Ground state of 5 logarithmic charges on the interval (0, 1) beside 2 fixed charges

5 classical unit charges move on the interval (0, 1), with the pair energy −ln|x − x′|. Each also has the energy U(x) = −(1/2) ln|x| − (3/2) ln|x − 1|, from a charge 1/2 fixed at 0 and a charge 3/2 fixed at 1. Find the lowest energy E₀, and how close small clusters come to it from below.

Bounds are rounded outwards (lower ones down, upper ones up). Gaps come from the printed bounds.

With the order fixed, every term is convex, so the energy lies above its tangent plane and a stationary point is that sector's minimum. Following Stieltjes, let y = Π(x − x_i). The force on x_i from the other mobile charges is y″/(2y′), and must equal U′ = −(1/2)/x − (3/2)/(x − 1). So (x² − x)y″ + (4x − 1)y′ vanishes at all 5 zeros of y, and is a multiple of y. The leading power fixes the factor as 40.

The operator acts as x ↦ 4x − 1, x² ↦ 10x² − 4x, x³ ↦ 18x³ − 9x², x⁴ ↦ 28x⁴ − 16x³, x⁵ ↦ 40x⁵ − 25x⁴. Matching powers from the top, each coefficient is the one before times −25/12, −8/11, −3/10, −1/9, −1/40, so y is proportional to the shifted Jacobi polynomial 792x⁵ − 1650x⁴ + 1200x³ − 360x² + 40x − 1, with zeros at 0.035, 0.173, 0.39, 0.634, 0.851.

The energy needs only symmetric functions. The discriminant Π(x_i − x_j)² is 2⁻¹²·3⁻¹⁰·5⁵·7⁴·11⁻⁷, while |y(0)| = 2⁻³·3⁻²·11⁻¹ and |y(1)| = 2⁻³·3⁻¹·7·11⁻¹. So
E₀ = 12 ln 2 + 7.5 ln 3 − 2.5 ln 5 − 3.5 ln 7 + 5.5 ln 11,
which lies between 18.911502 and 18.911503.

Cluster bounds, for comparison. Averaging over all subsets of m charges, E is 20/(m(m − 1)) times the mean energy of a subset in the weaker field tU, with t = (m − 1)/4. The same equation gives a subset's minimum. The last column is the gap per pair, relative to the unit coupling.
m | t | polynomial | best positions | minimum | factor | lower bound | gap
2 | 1/4 | 96x² − 80x + 5 | 0.068, 0.765 | 1.29996 | 10 | 12.999 | 59%
3 | 1/2 | 64x³ − 80x² + 24x − 1 | 0.05, 0.389, 0.812 | 4.91242 | 10/3 | 16.374 | 25%
4 | 3/4 | 12288x⁴ − 20480x³ + 10560x² − 1760x + 55 | 0.04, 0.243, 0.547, 0.836 | 10.77140 | 5/3 | 17.952 | 9.6%